The lowest band of a two-dimensional electron in a stepped magnetic field

H = −∂²/∂x² + (−i∂/∂y − A(x))² + V(x) acts in the continuum plane. The field B = A′ is 2 for x < 0, 1 for 0 < x < 1 and 1 for x > 1, and A(0) = 0. V is −0.5 for 0 < x < 1, and otherwise 0. Enclose E, the bottom of the spectrum.

Bounds are rounded outwards (lower ones down, upper ones up), and the least values of G and the parabolas' minima are rounded down. Gaps come from the printed numbers.

Here A = 2x, x and x in turn. For ψ = e^(iky)f(x), the potential for f is (A − k)² + V, with lowest level E(k). The commutator of the two velocities gives H ≥ B + V ≥ 0.5. Keeping some kinetic energy, H ≥ −0.19∂²/∂x² + 0.9B + V, a potential with steps 1.8, 0.4 and 0.9 whose spectrum starts above 0.803.

From above, take f = 7 + 12x − 4x² on −0.5 < x < 3.5, and 0 elsewhere.
x | ∫f² | ∫f′² | ∫Af² | ∫A²f²
−0.5 to 0 | 263/30 | 296/3 | −137/60 | 197/210
0 to 1 | 2123/15 | 208/3 | 2579/30 | 6533/105
1 to 3.5 | 2375/6 | 520/3 | 5875/8 | 248375/168
The best k is ⟨A⟩ ≈ 1.4979, with energy 0.6250 + 2.8227 − 2.2437 − 0.1296 (the last from V), so E ≤ 1.075.

At k = 0.9, for any continuous F, expanding ∫(f′ + Ff)² ≥ 0 bounds E(k) by the least of G = F′ − F² + (A − 0.9)² + V.
x | F | G | least
below −0.5 | −1.24 + 1.8x | 1.0724 + 0.864x + 0.76x² | 0.826
−0.5 to −0.25 | −1.26 + 1.76x | 0.9824 + 0.8352x + 0.9024x² | 0.789
−0.25 to 0 | −1.28 + 1.68x | 0.8516 + 0.7008x + 1.1776x² | 0.750
0 to 0.25 | −1.28 + 2.08x | 0.7516 + 3.5248x − 3.3264x² | 0.751
0.25 to 0.5 | −1.12 + 1.44x | 0.4956 + 1.4256x − 1.0736x² | 0.784
0.5 to 0.75 | −1.04 + 1.28x | 0.5084 + 0.8624x − 0.6384x² | 0.780
0.75 to 1 | −1.07 + 1.32x | 0.4851 + 1.0248x − 0.7424x² | 0.767
1 to 1.25 | −0.59 + 0.84x | 1.3019 − 0.8088x + 0.2944x² | 0.750
1.25 to 1.5 | −0.64 + 0.88x | 1.2804 − 0.6736x + 0.2256x² | 0.777
1.5 to 1.75 | −0.64 + 0.88x | 1.2804 − 0.6736x + 0.2256x² | 0.777
1.75 to 2 | −0.57 + 0.84x | 1.3251 − 0.8424x + 0.2944x² | 0.752
above 2 | −0.69 + 0.9x | 1.2339 − 0.558x + 0.19x² | 0.877
So E(0.9) ≥ 0.750, against an uncertified estimate of 0.839. That is weaker than the commutator bound.

Outside −4 ≤ k ≤ 5, |A − k| ≥ 4 for 0 ≤ x ≤ 1. Any zero of A − k then has 2.5 magnetic lengths of uniform field on each side. Cut out with Neumann ends, that oscillator starts above 0.98|B|, and the potential is higher everywhere else, so E(k) ≥ 0.98. In between, E(k) − k² is a minimum of functions linear in k, so it's concave and lies above its chords. Fine step potentials bound E(k) at each node:
k | E(k) ≥ | parabola below E back to the last node (rounded) | its minimum
−4 | 1.999 | – | –
−2.4 | 1.985 | k² + 6.3913k + 11.5640 | 1.351 at −3.20
−1 | 1.664 | k² + 3.1707k + 3.8347 | 1.321 at −1.59
0.2 | 0.979 | k² + 0.2292k + 0.8932 | 0.880 at −0.11
0.7 | 0.850 | k² − 1.1580k + 1.1706 | 0.835 at 0.58
1 | 0.839 | k² − 1.7367k + 1.5757 | 0.821 at 0.87
1.2 | 0.854 | k² − 2.1250k + 1.9640 | 0.835 at 1.06
1.4 | 0.879 | k² − 2.4750k + 2.3840 | 0.852 at 1.24
2 | 0.960 | k² − 3.2650k + 3.4900 | 0.824 at 1.63
2.5 | 0.991 | k² − 4.4380k + 5.8360 | 0.912 at 2.22
3 | 0.998 | k² − 5.4860k + 8.4560 | 0.931 at 2.74
3.5 | 0.999 | k² − 6.4980k + 11.4920 | 0.935 at 3.25
4 | 0.999 | k² − 7.5000k + 14.9990 | 0.936 at 3.75
4.5 | 0.999 | k² − 8.5000k + 18.9990 | 0.936 at 4.25
5 | 0.999 | k² − 9.5000k + 23.4990 | 0.936 at 4.75
The weakest stretch, 0.7 to 1, gives E ≥ 0.821.

Finite elements at k = 0.917 give E ≤ 0.83850. Adding nodes where the bound is weakest, with each E(k) bounded to five places:
nodes | weakest k | lower | gap/max abs(B) | seconds
2 | 0.56 | −19 | 9.9 | 1
4 | 2.98 | −3.1 | 2.0 | 2
7 | 4.00 | −0.01 | 0.42 | 3
11 | 0.69 | 0.742 | 0.048 | 4
16 | 1.63 | 0.825 | 0.0068 | 6
22 | 0.95 | 0.83785 | 3.3e-4 | 8
24 | 0.92 | 0.83837 | 6.5e-5 | 8
With 24 nodes, the parabolas stay above the unrounded upper bound outside [0.87, 0.95], so any minimizing k lies there.

At k = 0.917, ⟨x⟩ ≈ 0.93, ⟨(A − k)²⟩ ≈ 0.466 and E″ ≈ 0.46, and the regions hold 0.0666, 0.4902 and 0.4432 of the state (uncertified). The band dips at least 0.161 below the bulk Landau level 1.